Can one electron bind five equal nuclei as an even chain of five? Bounding the critical charge with a few certificates

An electron moves around these fixed nuclei, whose positions in bohr are R times these (x, y, z):
  1: charge 1 at (0, 0, −2)
  2: charge 1 at (0, 0, −1)
  3: charge 1 at (0, 0, 0)
  4: charge 1 at (0, 0, 1)
  5: charge 1 at (0, 0, 2)
E(R) is the ground-state energy. In atomic units, without the constant repulsion between the nuclei, H = −∇²/2 + V, where V is the sum over the nuclei of −(charge)/(distance from the nucleus). Write Δ for ∇².

The nuclei repel with an energy C/R, where C, the sum of their inverse distances at R = 1, is just over 6.416. If every nucleus has charge Z ≤ 2 instead, and all distances are divided by Z, the total energy is Z²(E(R) + ZC/R). An atom and bare nuclei far apart have −Z²/2. So the shape is bound only if
  ZC < −R(E(R) + 1/2).
Variational calculations with many Gaussians find the right side largest near R = 2.7, where E ≈ −1.6750 makes it 3.173 (computed). So the condition can be met up to about Z = 0.495. The task is to prove, without a basis set, that the right side is at most K = 3.27 for every R up to 10.

A few values of R are enough. With lengths in units of R, R²H is the kinetic energy plus R times a fixed potential, so R²E(R) is a minimum of linear functions of R. It is therefore concave, and lies above its chords. It is 0 at R = 0. The claim is that it lies above the parabola −R²/2 − KR. If a proved bound E ≥ e puts it above by a margin
  m = R²(1/2 + e) + KR,
call √(2m) that point's radius. The chord between two points R₁ < R₂ stays above the parabola if R₂ − R₁ is at most the sum of their radii, since the tangent from each point touches the parabola one radius away. So it is enough to cover the range from 0 to 10 with intervals of these radii, the last of them centred at 10 or beyond.

The local energy of φ = exp(−S) is
  W = Hφ/φ = V + ΔS/2 − |∇S|²/2.
For any state ψ, integration by parts gives ⟨ψ|H − W|ψ⟩ = ∫|∇ψ − ψ∇φ/φ|²/2 ≥ 0, so E ≥ inf W (Barta's inequality). Here S must be finite inside the region. It may have cusps, but no kink across a surface, which would add a delta function to W. “Proved” means that W ≥ the bound was verified for all configurations by interval arithmetic on boxes, with 1/r as a coordinate far away, and with each pole bounded through its coefficient. Proved bounds on E, and their radii, are rounded down.

Terms that are alike share a coefficient, and are written as sums:
  Σ is over all the nuclei
  Σ_A is over nuclei 1 and 5
  Σ_B is over nuclei 2 and 4
  Σ_C is over nucleus 3
  Σ_L is over the pairs (2, 3) and (4, 3), 1.0R apart
Inside a sum, a is the electron's distance from the first nucleus and b from the second. So |∇a| = 1 and Δa = 2/a, and c = ∇a·∇b is the cosine of the angle between the directions to the two nuclei. Also r² = x² + y² + z².

Each new term in S comes from a scan of simple ones, with constants sized from the charges and the variational calculation at that R. Every candidate in turn is added, with all the coefficients roughly optimized, and one is picked by how much of the gap to the computed E it closes, with a penalty for its length. The other candidates shown are sampled afterwards, favouring those that gain, but leaving out any that beat it or nearly tie.

Round 1. Try R = 0.8. There E ≈ −3.85 (computed), which would allow a radius of 0.97. With only the terms Σ_A(a), Σ_B(a) and Σ_C(a), S loses too much of the margin. Try about 40 candidates for another term, including these:
  term | best bound | radius
  ln(Σ(1/(5 + a)⁴)) | −4.04 | 0.84
  ln(Σ_A(exp(−a)) + Σ_B(exp(−a)) + 1.5 Σ_C(exp(−a))) | −3.92 | 0.92
Keep ln(Σ_A(exp(−a)) + Σ_B(exp(−a)) + 1.5 Σ_C(exp(−a))).
With S = 0.08 Σ_A(a) + 0.2 Σ_B(a) − 0.07 Σ_C(a) − 2 ln(Σ_A(exp(−a)) + Σ_B(exp(−a)) + 1.5 Σ_C(exp(−a))), E ≥ −3.94 is proved.
So m = 0.8²(1/2 − 3.94) + 3.27×0.8 ≈ 0.4144, and the radius is at least 0.91, which reaches from 0 to 1.71. The intervals now reach R = 1.71.

Round 2. Step beyond the intervals by about the last radius, and try R = 2.5. There E ≈ −1.768 (computed), which would allow a radius of 0.71. The terms so far give at best −1.806 (computed), which loses too much of the margin. Try about 120 candidates for another term, including these:
  term | best bound | radius
  ln(0.7 Σ_A(exp(−0.5a)) + Σ_B(exp(−0.5a)) + Σ_C(exp(−0.5a))) | −1.798 | 0.35
  ln(0.5 Σ_A(exp(−0.8a)) + Σ_B(exp(−0.8a)) + Σ_C(exp(−0.8a))) | −1.794 | 0.42
  ln(0.5 Σ_A(exp(−0.5a)) + Σ_B(exp(−0.5a)) + Σ_C(exp(−0.5a))) | −1.796 | 0.39
Keep ln(0.5 Σ_A(exp(−0.8a)) + Σ_B(exp(−0.8a)) + Σ_C(exp(−0.8a))). That is still too low, so try about 130 candidates for another term, including these:
  term | best bound | radius
  Σ_L((a − b)²) | −1.7942 | 0.42
  ln(2 Σ_A(exp(−a)) + Σ_B(exp(−a)) + Σ_C(exp(−a))) | −1.7864 | 0.52
  Σ_L((a − b)³) | −1.7930 | 0.43
  Σ_C(ln(5 + a²)) | −1.7933 | 0.43
Keep ln(2 Σ_A(exp(−a)) + Σ_B(exp(−a)) + Σ_C(exp(−a))).
With S = 0.17 Σ_A(a) + 0.057 Σ_B(a) + 0.03 Σ_C(a) − 0.94 ln(Σ_A(exp(−a)) + Σ_B(exp(−a)) + 1.5 Σ_C(exp(−a))) − 0.75 ln(0.5 Σ_A(exp(−0.8a)) + Σ_B(exp(−0.8a)) + Σ_C(exp(−0.8a))) + 0.4 ln(2 Σ_A(exp(−a)) + Σ_B(exp(−a)) + Σ_C(exp(−a))), E ≥ −1.789 is proved.
So m = 2.5²(1/2 − 1.789) + 3.27×2.5 ≈ 0.119, and the radius is at least 0.48, which reaches from 2.02 to 2.98. That leaves a hole between 1.71 and 2.02.

Round 3. Try R = 1.9, inside the hole. There E ≈ −2.146 (computed), which would allow a radius of 0.74.
With S = 0.21 Σ_A(a) + 0.02 Σ_B(a) − 0.02 Σ_C(a) − 1.1 ln(Σ_A(exp(−a)) + Σ_B(exp(−a)) + 1.5 Σ_C(exp(−a))) − 1.2 ln(0.5 Σ_A(exp(−0.8a)) + Σ_B(exp(−0.8a)) + Σ_C(exp(−0.8a))) + 0.7 ln(2 Σ_A(exp(−a)) + Σ_B(exp(−a)) + Σ_C(exp(−a))), E ≥ −2.177 is proved.
So m = 1.9²(1/2 − 2.177) + 3.27×1.9 ≈ 0.159, and the radius is at least 0.56, which reaches from 1.34 to 2.46. The intervals now reach R = 2.98.

Round 4. Step beyond the intervals by about the last radius, and try R = 3.5. There E ≈ −1.400 (computed), which would allow a radius of 0.92.
With S = 0.14 Σ_A(a) + 0.045 Σ_B(a) + 0.045 Σ_C(a) − 0.711 ln(Σ_A(exp(−a)) + Σ_B(exp(−a)) + 1.5 Σ_C(exp(−a))) − 0.78 ln(0.5 Σ_A(exp(−0.8a)) + Σ_B(exp(−0.8a)) + Σ_C(exp(−0.8a))) + 0.3 ln(2 Σ_A(exp(−a)) + Σ_B(exp(−a)) + Σ_C(exp(−a))), E ≥ −1.419 is proved.
So m = 3.5²(1/2 − 1.419) + 3.27×3.5 ≈ 0.187, and the radius is at least 0.61, which reaches from 2.89 to 4.11. The intervals now reach R = 4.11.

Round 5. Step beyond the intervals by about the last radius, and try R = 4.6. There E ≈ −1.171 (computed), which would allow a radius of 1.3.
With S = 0.11 Σ_A(a) + 0.028 Σ_B(a) + 0.03 Σ_C(a) − 0.59 ln(Σ_A(exp(−a)) + Σ_B(exp(−a)) + 1.5 Σ_C(exp(−a))) − 0.9 ln(0.5 Σ_A(exp(−0.8a)) + Σ_B(exp(−0.8a)) + Σ_C(exp(−0.8a))) + 0.3 ln(2 Σ_A(exp(−a)) + Σ_B(exp(−a)) + Σ_C(exp(−a))), E ≥ −1.19 is proved.
So m = 4.6²(1/2 − 1.19) + 3.27×4.6 ≈ 0.4416, and the radius is at least 0.93, which reaches from 3.67 to 5.53. The intervals now reach R = 5.53.

Round 6. Step beyond the intervals by about the last radius, and try R = 6.3. There E ≈ −0.979 (computed), which would allow a radius of 1.8.
With S = 0.1 Σ_A(a) + 0.002 Σ_C(a) − 0.45 ln(Σ_A(exp(−a)) + Σ_B(exp(−a)) + 1.5 Σ_C(exp(−a))) − 1.2 ln(0.5 Σ_A(exp(−0.8a)) + Σ_B(exp(−0.8a)) + Σ_C(exp(−0.8a))) + 0.4 ln(2 Σ_A(exp(−a)) + Σ_B(exp(−a)) + Σ_C(exp(−a))), E ≥ −0.992 is proved.
So m = 6.3²(1/2 − 0.992) + 3.27×6.3 ≈ 1.07, and the radius is at least 1.46, which reaches from 4.84 to 7.76. The intervals now reach R = 7.76.

Round 7. Step beyond the intervals by about the last radius, and try R = 9. There E ≈ −0.833 (computed), which would allow a radius of 2.2.
With S = 0.06 Σ_A(a) + 0.002 Σ_B(a) + 0.003 Σ_C(a) + 0.4 ln(Σ_A(exp(−a)) + Σ_B(exp(−a)) + 1.5 Σ_C(exp(−a))) − 2 ln(0.5 Σ_A(exp(−0.8a)) + Σ_B(exp(−0.8a)) + Σ_C(exp(−0.8a))) + 0.2 ln(2 Σ_A(exp(−a)) + Σ_B(exp(−a)) + Σ_C(exp(−a))), E ≥ −0.841 is proved.
So m = 9²(1/2 − 0.841) + 3.27×9 ≈ 1.81, and the radius is at least 1.9, which reaches from 7.1 to 10.9. The intervals now reach R = 10.9.

Round 8. The end of the range needs a certificate of its own, so try R = 10. There E ≈ −0.800 (computed), which would allow a radius of 2.3.
With S = 0.05 Σ_A(a) + 0.002 Σ_B(a) + 0.002 Σ_C(a) + 1.8 ln(Σ_A(exp(−a)) + Σ_B(exp(−a)) + 1.5 Σ_C(exp(−a))) − 3 ln(0.5 Σ_A(exp(−0.8a)) + Σ_B(exp(−0.8a)) + Σ_C(exp(−0.8a))) − 0.4 ln(2 Σ_A(exp(−a)) + Σ_B(exp(−a)) + Σ_C(exp(−a))), E ≥ −0.806 is proved.
So m = 10²(1/2 − 0.806) + 3.27×10 ≈ 2.10, and the radius is at least 2.04, which reaches from 7.96 to 12.04. The intervals now reach R = 12.04.

These 8 certificates prove E(R) ≥ −1/2 − 3.27/R for all R ≤ 10. So at none of those sizes can one electron bind this shape if 0.510 ≤ Z ≤ 2, where the lower end is just over K/C. In particular, H₅⁴⁺ is not bound in this shape at any of these sizes.